Ground-state bootstrap of an anharmonic well in a magnetic field

A spinless particle of unit mass and charge moves in ℝ², with ħ = 1, in a uniform field B = 4 across the plane. H = ½(p − A)² + V, with A = ½B(−y, x) and
  V = (x² − 1)² + 3(y − x²/4)².
Bound the ground energy E₀ on both sides.

Bounds, including those on trial energies, are rounded outwards (lower ones down, upper ones up). Widths, growth factors and percentages come from the printed numbers, and keep two significant digits.

Expanded,
  H = 0.5p_x² + 0.5p_y² − 2xp_y + 2yp_x + 1.1875x⁴ − 1.5x²y + 5y² + 1.
Means are averaged over the symmetry x → −x with complex conjugation. The equations of motion are
  i[H, x] = p_x + 2y
  i[H, y] = p_y − 2x
  i[H, p_x] = 2p_y − 4.75x³ + 3xy
  i[H, p_y] = −2p_x + 1.5x² − 10y
and stationarity gives
  O = x: ⟨p_x⟩ + 2⟨y⟩ = 0
  O = p_y: −2⟨p_x⟩ + 1.5⟨x²⟩ − 10⟨y⟩ = 0
  O = xy: ⟨xp_y⟩ + ⟨yp_x⟩ − 2⟨x²⟩ + 2⟨y²⟩ = 0
  O = xp_x: ⟨p_x²⟩ + 2⟨xp_y⟩ + 2⟨yp_x⟩ − 4.75⟨x⁴⟩ + 3⟨x²y⟩ = 0
  O = yp_y: ⟨p_y²⟩ − 2⟨xp_y⟩ − 2⟨yp_x⟩ + 1.5⟨x²y⟩ − 10⟨y²⟩ = 0
No operator lowers the ground energy, so ⟨O†[H, O]⟩ ≥ 0:
  O = x − iy: −⟨xp_y⟩ + ⟨yp_x⟩ + 2⟨x²⟩ + 2⟨y²⟩ + 1 ≥ 0
  O = p_x + ip_y: −2⟨p_x²⟩ − 2⟨p_y²⟩ + 4.75⟨x³p_y⟩ + 1.5⟨x²p_x⟩ − 3⟨xyp_y⟩ − 10⟨yp_x⟩ + 7.125⟨x²⟩ − 1.5⟨y⟩ + 5 ≥ 0
  O = p_x − ip_y: 2⟨p_x²⟩ + 2⟨p_y²⟩ − 4.75⟨x³p_y⟩ − 1.5⟨x²p_x⟩ + 3⟨xyp_y⟩ + 10⟨yp_x⟩ + 7.125⟨x²⟩ − 1.5⟨y⟩ + 5 ≥ 0
  O = p_x − ix: −⟨p_x²⟩ + 2⟨xp_y⟩ − 2⟨yp_x⟩ − 4.75⟨x⁴⟩ + 3⟨x²y⟩ + 7.125⟨x²⟩ − 1.5⟨y⟩ + 0.5 ≥ 0
  O = p_y − iy: −⟨p_y²⟩ + 2⟨xp_y⟩ − 2⟨yp_x⟩ + 1.5⟨x²y⟩ − 10⟨y²⟩ + 5.5 ≥ 0
Products of x and p are Weyl-ordered.

The lowest Landau level and V ≥ 0 give E₀ ≥ 2. With mixed moments, H equals 2.3 + v†Gv, where the positive pivots of G's Gaussian elimination show that it is a sum of squares:
  v = (ip_y, p_x, y, x², ix, 1), G = [0.5, 0.412, 1.51, −0.172, −1, 0; 0.412, 0.5, 1, 0, −0.903, 0; 1.51, 1, 5, −0.75, −2.9, 0; −0.172, 0, −0.75, 1.1875, 0.275, −1.02; −1, −0.903, −2.9, 0.275, 2.04, 0; 0, 0, 0, −1.02, 0, 1.113], pivots ≈ 0.50, 0.16, 0.068, 1.0, 0.0011, 0.072
So E₀ ≥ 2.3.

By themselves, squares O†O with O above weight 2 add nothing, since their leading terms can't cancel. They count in the rows that impose both ⟨O†O⟩ ≥ 0 and ⟨O†[H, O]⟩ ≥ 0. The weights are 1 for x and 2 for y and each momentum. The table has the least and greatest ⟨H⟩ that the constraints allow, for all O up to a weight, from exactly checked semidefinite duals. The width between them is relative to E₀ − min V ≈ 3.05.

constraints | free moments | lower | upper | width | seconds
squares only | 11 | 2.38 | none | — | 0.009
both, weight 2 | 5 | 2.38 | 3.22 | 0.28 | 0.02
both, weight 3 | 11 | 2.989 | 3.20 | 0.069 | 0.03
both, weight 4 | 19 | 3.0524 | 3.091 | 0.013 | 0.09
both, weight 5 | 34 | 3.053409 | 3.0556 | 7.2×10⁻⁴ | 0.3
both, weight 6 | 46 | 3.05346834 | 3.05346860 | 8.5×10⁻⁸ | 1

A trial state with 46 oscillator states a mode gives E₀ ≤ 3.05346850. With constraints left out at weight 4, each bound's distance from the opposite end of the best interval, [3.05346834, 3.05346850], grows by the factor in brackets:

restriction | lower | upper
momenta appear in no product | 2.88 (×160) | 3.22 (×4.4)
no product of two momenta | 3.040 (×13) | 3.119 (×1.7)
no O above weight 2 mixes variables | 2.993 (×57) | 3.133 (×2.1)
⟨O†[H, O]⟩ ≥ 0 only to weight 3, stationarity kept | 2.989 (×60) | 3.20 (×3.9)
⟨O†O⟩ only to weight 3 | 3.035 (×17) | 3.119 (×1.7)

With ⟨H⟩ at most the trial state's energy, the constraints bound other means, beside uncertified values.

mean of | certified at weight 4 | an optimum with squares only
L = xp_y − yp_x | [0.619, 0.656] | 1.57
x² + y² | [0.690, 0.707] | 1.20
y | [0.1339, 0.1375] | 0.25
x² − y² | [0.381, 0.394] | 0.84
(x² + y²)² | [0.896, 0.926] | not fixed

The trial states (x + iy)ᵐ exp(−(x² + y²)/4v) have energies
  m = 0: 0.25/v + 1 + 5v + 3.5625v² ≤ 3.393 at v = 0.2
  m = 1: 0.5/v − 1 + 10v + 10.6875v² ≤ 3.918 at v = 0.19
At B = 0, weight 4 and a trial state put the ground energy in [2.13253, 2.13267], so the diamagnetic shift is in [0.920798, 0.920939]. Keeping the zero-field state adds B²⟨x² + y²⟩/8 ≈ 1.580, which is 72% above the shift's upper bound. In other fields, at weight 4:

B | E₀ | ⟨xp_y − yp_x⟩
2 | [2.4016, 2.4051] | [0.2373, 0.2435]
6 | [3.861, 3.909] | [1.07, 1.75]
8 | [4.725, 4.800] | [1.6, 2.8]